Ising model on the stretched triangular lattice, with J₁, J₂, J₃, J₄, J₅ and J₆

The infinite stretched triangular lattice consists of the integer points (x, y) with x + y even, with metric R² = x² + 5y². Each site has a spin σ = ±1, and H = Σ J σᵢσⱼ, counting each pair once, with couplings labelled by symmetry class.

class | R² | example | pairs per site
1 | 4 | (0,0) to (2,0) | 1
2 | 6 | (0,0) to (1,1) | 2
3 | 14 | (0,0) to (3,1) | 2
4 | 16 | (0,0) to (4,0) | 1
5 | 20 | (0,0) to (0,2) | 1
6 | 24 | (0,0) to (2,2) | 2

Bound the ground-state energy per site, E₀, for (J₁, J₂, J₃, J₄, J₅, J₆) = (−10, 8, −2, 6, −10, 1), (2, −1, −1, 1, 1, 1), (4, 1, 2, 1, 1, 1), (−4, 1, 1, 4, 1, 2) and (12, 9, −1, 3, 4, 2).

With spatial averages C = ⟨σᵢσⱼ⟩, the energy per site is E = J₁C₁ + 2J₂C₂ + 2J₃C₃ + J₄C₄ + J₅C₅ + 2J₆C₆. An inequality that holds in every state of a small cluster can be averaged over all the cluster's symmetry images. That makes it a linear constraint on these moments in any configuration, periodic or not. Below, a, b, c, … are the values on a cluster's sites, in order, and brackets give the classes of their pairs. Each step adds a constraint that the last optimum violates, and minimizes E again. The steps were picked from a wider search, with the final certificate known.

For (−10, 8, −2, 6, −10, 1), E = −10C₁ + 16C₂ − 4C₃ + 6C₄ − 10C₅ + 2C₆. Term by term, E ≥ −48 at the moments (C₁, C₂, C₃, C₄, C₅, C₆) = (1, −1, 1, −1, 1, −1).
On the triangle a (−2,0), b (0,0), c (1,1) [ab in class 1; bc in 2; ac in 3], ⟨(b+c−a)²⟩ = 3 − 2C₁ + 2C₂ − 2C₃ ≥ 1, as the sum is odd, so L₁ = 1 − C₁ + C₂ − C₃ ≥ 0. It was −2 at the last optimum; now linear programming gives E ≥ −40 at (1, −1, −1, −1, 1, −1).
On the triangle a (0,0), b (4,0), c (1,1) [ac in 2; bc in 3; ab in 4], (a+b+c)² ≥ 1 gives L₂ = 1 + C₂ + C₃ + C₄ ≥ 0. It was −2; now E ≥ −28 at (1, −1, −1, 1, 1, −1).
On (0,0), (2,0), (0,2) [ab in 1; ac in 5; bc in 6], (b+c−a)² ≥ 1 gives L₃ = 1 − C₁ − C₅ + C₆ ≥ 0. It was −2, but (−1, −1, 1, −1, 1, −1) still reaches −28.
On (0,0), (2,0), (1,1) [ab in 1; ac, bc in 2], (a+b+c)² ≥ 1 gives L₄ = 1 + C₁ + 2C₂ ≥ 0. It was −2; now E ≥ −26 at (0, −1/2, 1/2, −1, 1, 0).
The certificate is E + 26 = 9L₁ + 5L₂ + 2L₃ + L₄ + (1 + C₄) + 8(1 − C₅), in which no term is negative. From above, a search of periodic cells suggests σ = −1 only where x ≡ 0, 1, 3, 6 mod 8 (8-site cell). Per cell 4 of 8, 12 of 16, 4 of 16, 8 of 8, 0 of 8 and 8 of 16 pairs are antiparallel, which matches the optimum, so E₀ = −26.
Relative to the ordering energy (a uniformly random configuration’s energy minus this one’s), 26, the gap went 85%, 54%, 7.7%, 7.7%, 0, and dropping one constraint reopens it to 69% (L₁), 38% (L₂), 7.7% (L₃) or 7.7% (L₄). For general couplings the multipliers are (J₂ − J₁ − J₃ − 2J₆)/2 on L₁, (J₂ + 3J₃ − J₁ − 2J₆)/2 on L₂, 2J₆ on L₃, (J₁ + J₂ − J₃ + 2J₆)/2 on L₄, (J₁ − J₂ − 3J₃ + 2J₄ + 2J₆)/2 on (1 + C₄) and −J₅ − 2J₆ on (1 − C₅). Varying J₆ alone, the proof holds for 0 ≤ J₆ ≤ 5. Below 0 the structure is beaten by σ = −1 only where x ≡ 0 mod 2 (2-site cell), with moments (1, −1, −1, 1, 1, 1).

For (2, −1, −1, 1, 1, 1), E = 2C₁ − 2C₂ − 2C₃ + C₄ + C₅ + 2C₆. With L₁ to L₄, E ≥ −10 at (−1, 1, 1, −1, −1, −1).
On (1,−1), (0,0), (3,1) [ab in 2; bc in 3; ac in 6], (a−b+c)² ≥ 1 gives L₅ = 1 − C₂ − C₃ + C₆ ≥ 0. It was −2; now E ≥ −6 at (−1, 1, 1, −1, −1, 1).
On (−2,0), (0,0), (2,0) [ab, bc in 1; ac in 4], (a+b+c)² ≥ 1 gives L₆ = 1 + 2C₁ + C₄ ≥ 0. It was −2; now E ≥ −4 at (−1, 1, 1, 1, −1, 1).
On (0,0), (3,1), (0,2) [ab, bc in 3; ac in 5], (a−b+c)² ≥ 1 gives L₇ = 1 − 2C₃ + C₅ ≥ 0. It was −2, but (−1, 1, 0, 1, −1, 0) still reaches −4.
On (0,0), (1,1), (2,2) [ab, bc in 2; ac in 6], (a−b+c)² ≥ 1 gives L₈ = 1 − 2C₂ + C₆ ≥ 0. It was −1, but (−1, 0, 0, 1, −1, −1) still reaches −4.
On the sites of L₃, (a+b+c)² ≥ 1 gives L₉ = 1 + C₁ + C₅ + C₆ ≥ 0. It was −2; now E ≥ −7/2 at (0, 1/4, 1/4, −1, −1/2, −1/2).
On (−2,0), (2,0), (0,2) [ab in 4; ac, bc in 6], (a+b+c)² ≥ 1 gives L₁₀ = 1 + C₄ + 2C₆ ≥ 0. It was −1; now E ≥ −10/3 at (−1/3, 1/3, 1/3, −1/3, −1/3, −1/3).
On a (0,0), b (2,0), c (−1,1), d (3,1), e (0,2) [ab in 1; ac, bd, ce in 2; ad, bc, de in 3; cd in 4; ae in 5; be in 6], ⟨(a+b−c−d+e)²⟩ = 5 + 2C₁ − 6C₂ − 6C₃ + 2C₄ + 2C₅ + 2C₆ ≥ 1, so L₁₁ = 2 + C₁ − 3C₂ − 3C₃ + C₄ + C₅ + C₆ ≥ 0. It was −4/3; now E ≥ −14/5 at (−3/5, 1/5, 1/5, 1/5, 1/5, −3/5).
On a (0,0), b (2,0), c (−1,1), d (0,2), e (2,2) [ab, de in 1; ac, cd in 2; bc, ce in 3; ad, be in 5; ae, bd in 6], ⟨(a+b−c+d+e)²⟩ = 5 + 4C₁ − 4C₂ − 4C₃ + 4C₅ + 4C₆ ≥ 1, so L₁₂ = 1 + C₁ − C₂ − C₃ + C₅ + C₆ ≥ 0. It was −2/5; now E ≥ −5/2 at (−1/2, 1/4, 1/4, 0, 1/2, −1/2).
The certificate is E + 5/2 = (1/2)L₅ + (1/2)L₆ + (1/4)L₁₀ + (1/4)L₁₁ + (3/4)L₁₂. Take σ = −1 only where x + 3y ≡ 0, 2, 6, 12 mod 16 (8-site cell). Per cell 6 of 8, 10 of 16, 2 of 16, 4 of 8, 2 of 8 and 12 of 16 pairs are antiparallel, and the moments are (−1/2, −1/4, 3/4, 0, 1/2, −1/2), so E₀ = −5/2.
Relative to the ordering energy, 5/2, the gap went 300%, 140%, 60%, 60%, 60%, 40%, 33%, 12%, 0, and dropping one constraint reopens it to 6.7% (L₅), 20% (L₆), 20% (L₁₀), 20% (L₁₁) or 12% (L₁₂). The simpler choice of σ = −1 only where x ≡ 0, 1 mod 4 (4-site cell) has moments (−1, 0, 0, 1, 1, −1), so the certificate's nonzero term is L₁₁ = 2, and it lies (1/4)·2 = 1/2 above the lower bound.

For (4, 1, 2, 1, 1, 1), E = 4C₁ + 2C₂ + 4C₃ + C₄ + C₅ + 2C₆. With L₁ to L₁₂, E ≥ −8 at (−1, 0, −1, 1, 1, −1).
On the sites of L₁, (a+b+c)² ≥ 1 gives L₁₃ = 1 + C₁ + C₂ + C₃ ≥ 0. It was −1; now E ≥ −6 at (−1/3, 1/3, −1, −1/3, −1/3, −1/3).
On the sites of L₇, (a+b+c)² ≥ 1 gives L₁₄ = 1 + 2C₃ + C₅ ≥ 0. It was −4/3; now E ≥ −26/5 at (−3/5, 1/5, −3/5, 1/5, 1/5, −3/5).
On a (0,0), b (2,0), c (1,1), d (0,2), e (2,2) [ab, de in 1; ac, bc, cd, ce in 2; ad, be in 5; ae, bd in 6], ⟨(a+b−c+d+e)²⟩ = 5 + 4C₁ − 8C₂ + 4C₅ + 4C₆ ≥ 1, so L₁₅ = 1 + C₁ − 2C₂ + C₅ + C₆ ≥ 0. It was −2/5; now E ≥ −5 at (−1/2, 0, −1/2, 0, 0, −1/2).
The certificate is E + 5 = (1/4)L₆ + (3/4)L₁₀ + 3L₁₃ + (1/2)L₁₄ + (1/2)L₁₅. Take σ = −1 only where 3x − y ≡ 0, 2, 4, 6 mod 16 (8-site cell). Per cell 6 of 8, 6 of 16, 14 of 16, 4 of 8, 2 of 8 and 12 of 16 pairs are antiparallel, and the moments are (−1/2, 1/4, −3/4, 0, 1/2, −1/2), so E₀ = −5.
Relative to the ordering energy, 5, the gap went 60%, 20%, 4.0%, 0, and dropping one constraint reopens it to 4.0% (L₆), 20% (L₁₀), 60% (L₁₃), 10% (L₁₄) or 4.0% (L₁₅). The simpler choice of σ = −1 only where x ≡ 0, 1, 2 mod 6 (6-site cell) has moments (−1/3, 1/3, −1, −1/3, 1, −1/3), so the certificate's nonzero term is L₁₅ = 2/3, and it lies (1/2)·(2/3) = 1/3 above the lower bound.

For (−4, 1, 1, 4, 1, 2), E = −4C₁ + 2C₂ + 2C₃ + 4C₄ + C₅ + 4C₆. With L₁ to L₁₅, E ≥ −9 at (1, 0, 0, −1, −1, 0).
On the sites of L₆, (a−b+c)² ≥ 1 gives L₁₆ = 1 − 2C₁ + C₄ ≥ 0. It was −2; now E ≥ −33/5 at (3/5, −4/5, −2/5, 1/5, −1/5, −3/5).
On the sites of L₈, (a+b+c)² ≥ 1 gives L₁₇ = 1 + 2C₂ + C₆ ≥ 0. It was −6/5; now E ≥ −29/5 at (1/5, −2/5, 0, −3/5, −1, −1/5).
On (0,0), (1,1), (0,2) [ab, bc in 2; ac in 5], (a+b+c)² ≥ 1 gives L₁₈ = 1 + 2C₂ + C₅ ≥ 0. It was −4/5; now E ≥ −17/3 at (1/3, −1/3, −1/3, −1/3, −1/3, −1/3).
On a (1,−1), b (0,0), c (2,0), d (−1,1), e (3,1) [bc in 1; ab, ac, bd, ce in 2; be, cd in 3; de in 4; ad, ae in 6], ⟨(a+b+c+d+e)²⟩ = 5 + 2C₁ + 8C₂ + 4C₃ + 2C₄ + 4C₆ ≥ 1, so L₁₉ = 2 + C₁ + 4C₂ + 2C₃ + C₄ + 2C₆ ≥ 0. It was −2/3; now E ≥ −11/2 at (1/2, −1/4, −1/4, 0, −1/2, −1/2).
The certificate is E + 11/2 = (13/8)L₁₀ + (3/4)L₁₄ + (17/8)L₁₆ + (1/4)L₁₇ + (1/4)L₁₈ + (1/4)L₁₉. Take σ = −1 only where 3x − y ≡ 0, 2, 6, 12 mod 16 (8-site cell). Per cell 2 of 8, 10 of 16, 10 of 16, 4 of 8, 6 of 8 and 12 of 16 pairs are antiparallel, which matches the optimum, so E₀ = −11/2.
Relative to the ordering energy, 11/2, the gap went 64%, 20%, 5.5%, 3.0%, 0, and dropping one constraint reopens it to 27% (L₁₀), 27% (L₁₄), 64% (L₁₆), 1.3% (L₁₇), 3.0% (L₁₈) or 3.0% (L₁₉). As C₅ = −1/2 + (3/8)L₁₀ + (1/4)L₁₄ − (1/8)L₁₆ − (1/4)L₁₇ + (3/4)L₁₈ − (1/4)L₁₉, any configuration within ε of E₀ has −1/2 − ε ≤ C₅ ≤ −1/2 + 3ε.

For (12, 9, −1, 3, 4, 2), E = 12C₁ + 18C₂ − 2C₃ + 3C₄ + 4C₅ + 4C₆. With L₁ to L₁₉, E ≥ −43/3 at (−1/3, −1/3, 1/3, −1/3, −1/3, −1/3).
On the sites of L₁₅, ⟨(a+b+c+d+e)²⟩ = 5 + 4C₁ + 8C₂ + 4C₅ + 4C₆ ≥ 1, so L₂₀ = 1 + C₁ + 2C₂ + C₅ + C₆ ≥ 0. It was −2/3; now E ≥ −13 at (0, −1/2, 1/2, −1, 0, 0).
The certificate is E + 13 = 6L₄ + (3/2)L₆ + L₇ + (1/2)L₁₀ + 3L₂₀ + (1 + C₄). Take σ = −1 only where 3x − y ≡ 0, 2 mod 8 (4-site cell). Per cell 2 of 4, 6 of 8, 2 of 8, 4 of 4, 2 of 4 and 4 of 8 pairs are antiparallel, which matches the optimum, so E₀ = −13.
Relative to the ordering energy, 13, the gap went 10%, 0, and dropping one constraint reopens it to 62% (L₄), 15% (L₆) or 10% (L₂₀). Dropping just L₇ or L₁₀ costs nothing. For general couplings the multipliers are J₂ − J₃ − J₅ on L₄, (J₁ − J₂)/2 on L₆, −J₃ on L₇, (2J₆ − J₃ − J₅)/2 on L₁₀, J₃ + J₅ on L₂₀ and (J₂ + J₃ + 2J₄ + J₅ − J₁ − 2J₆)/2 on (1 + C₄). Varying J₃ alone, the proof holds for −3 ≤ J₃ ≤ 0. Below −3 the structure is beaten by σ = −1 only where x + 3y ≡ 0, 2, 6, 12 mod 16 (8-site cell), with moments (−1/2, −1/4, 3/4, 0, 1/2, −1/2).

The searches whose results were kept took 0.4 s.